Bounds on the magnetization curve of the spin-1 Heisenberg antiferromagnet on the J₁–J₂ square lattice, J = (1, 2/3)

Spins 1 sit on the infinite J₁–J₂ square lattice. Its 2D cell has one site (A), and A(1,0) is A shifted by (1,0) cells. Each cell's four bonds form two symmetry classes:
class 1, J₁ = 1: A–A(1,0), A–A(0,1) (first neighbours, making a connected net)
class 2, J₂ = 2/3: A–A(1,1), A–A(1,−1) (second neighbours, making separate nets)
H = Σ J Sᵢ·Sⱼ − h Σ Sᶻᵢ counts each bond once, with ħ = 1. Bound the ground-state energy per site e at every h ≥ 0, and the field h* at which all spins become polarized.

Decimal bounds and ranges are rounded outwards (lower ends down, upper ends up). Gaps and the trial energy's size come from the rounded bounds.

Let c₁, c₂ be the mean of ⟨S·S⟩ over each class, and m that of ⟨Sᶻ⟩. Then e = 2c₁ + (4/3)c₂ − hm. A piece with total spin T has Tᶻ ≤ T, so any rising line under its levels, plotted against T, is an operator inequality in Tᶻ. Averaged over the piece's symmetry copies, it holds for these means in any state. S₁, S₂, … are a piece's spins as listed, and a sum of spins shares its letter with its quantum number.

The bond A–A(1,0) has levels −2, −1, 1 at T = 0, 1, 2, so c₁ ≥ max[−2, 2m − 2, 4m − 3].
The bond A–A(1,1) likewise gives c₂ ≥ max[−2, 2m − 2, 4m − 3].
(a) On the tetrahedron {A, A(1,0), A(0,−1), A(1,−1)}, T = S₁+S₂+S₃+S₄ gives S₁·S₂ + S₁·S₃ + S₁·S₄ + S₂·S₃ + S₂·S₄ + S₃·S₄ = (1/2)T(T+1) − 4. Its lowest level for each T is −4, −3, −1, 2, 6 at T = 0, 1, 2, 3, 4, and Tᶻ averages to 4m. So
  4c₁ + 2c₂ ≥ max[−4, 4m − 4, 8m − 5, 12m − 7, 16m − 10].

Minimizing e under these, with c₁ ≤ 1, c₂ ≤ 1 and |m| ≤ 1, gives a broken line:
h | optimal c₁, c₂ | optimal m | e ≥
0 to 8/3 | 0, −2 | 0 | −8/3
8/3 to 14/3 | 0, −3/2 | 1/4 | −2 − (1/4)h
14/3 to 22/3 | 1/4, −1 | 1/2 | −5/6 − (1/2)h
22/3 to 28/3 | 1/2, 0 | 3/4 | 1 − (3/4)h
above 28/3 | 1, 1 | 1 | 10/3 − h
As e is concave in h, and its slope is at least −1, only the corners need proof, each by a positive combination of the inequalities:
  h = 0: e = (1/3)c₂ + (2c₁ + c₂) ≥ −2/3 − 2 = −8/3
  h = 8/3: e = (1/3)(c₂ − 2m) + (2c₁ + c₂ − 2m) ≥ −2/3 − 2 = −8/3
  h = 14/3: e = (1/3)(c₂ − 2m) + (2c₁ + c₂ − 4m) ≥ −2/3 − 5/2 = −19/6
  h = 22/3: e = (1/3)(c₂ − 4m) + (2c₁ + c₂ − 6m) ≥ −1 − 7/2 = −9/2
  h = 28/3: e = (1/3)(c₂ − 4m) + (2c₁ + c₂ − 8m) ≥ −1 − 5 = −6

Trial states give upper bounds. In the cone state the spins have an azimuth advancing by 0° and 180° per cell along the axes, and one polar angle θ. So e ≤ −(4/3) sin²θ + (10/3) cos²θ − h cos θ, which is least at cos θ = (3/28)h, up to 1.
State 1 has all spins up: c₁ = 1, c₂ = 1 and m = 1, so e ≤ 10/3 − h.

The pieces are added one at a time below. Gaps are relative to 1.333, the size of the trial energy at h = 0. The last column is what the inequalities allow once e is at most the trial energy, before that is rounded.
h | e ≥ from bonds | with (a) | e ≤ | gap | m over its saturated value
0 | −6.667 | −2.667 | −1.333 (cone) | 100% | ≤ 0.40
2 | −6.667 | −2.667 | −1.547 (cone) | 84% | ≤ 0.56
4 | −6.667 | −3.000 | −2.190 (cone) | 61% | ≤ 0.70
6 | −6.667 | −3.834 | −3.261 (cone) | 43% | 0.17 to 0.83
8 | −7.334 | −5.000 | −4.761 (cone) | 18% | 0.47 to 0.93

Above h = 28/3 the lower bound equals the polarized state's energy, so h* ≤ 28/3 < 9.334. The cone is lower than that state up to h = 28/3. So h* = 28/3 exactly.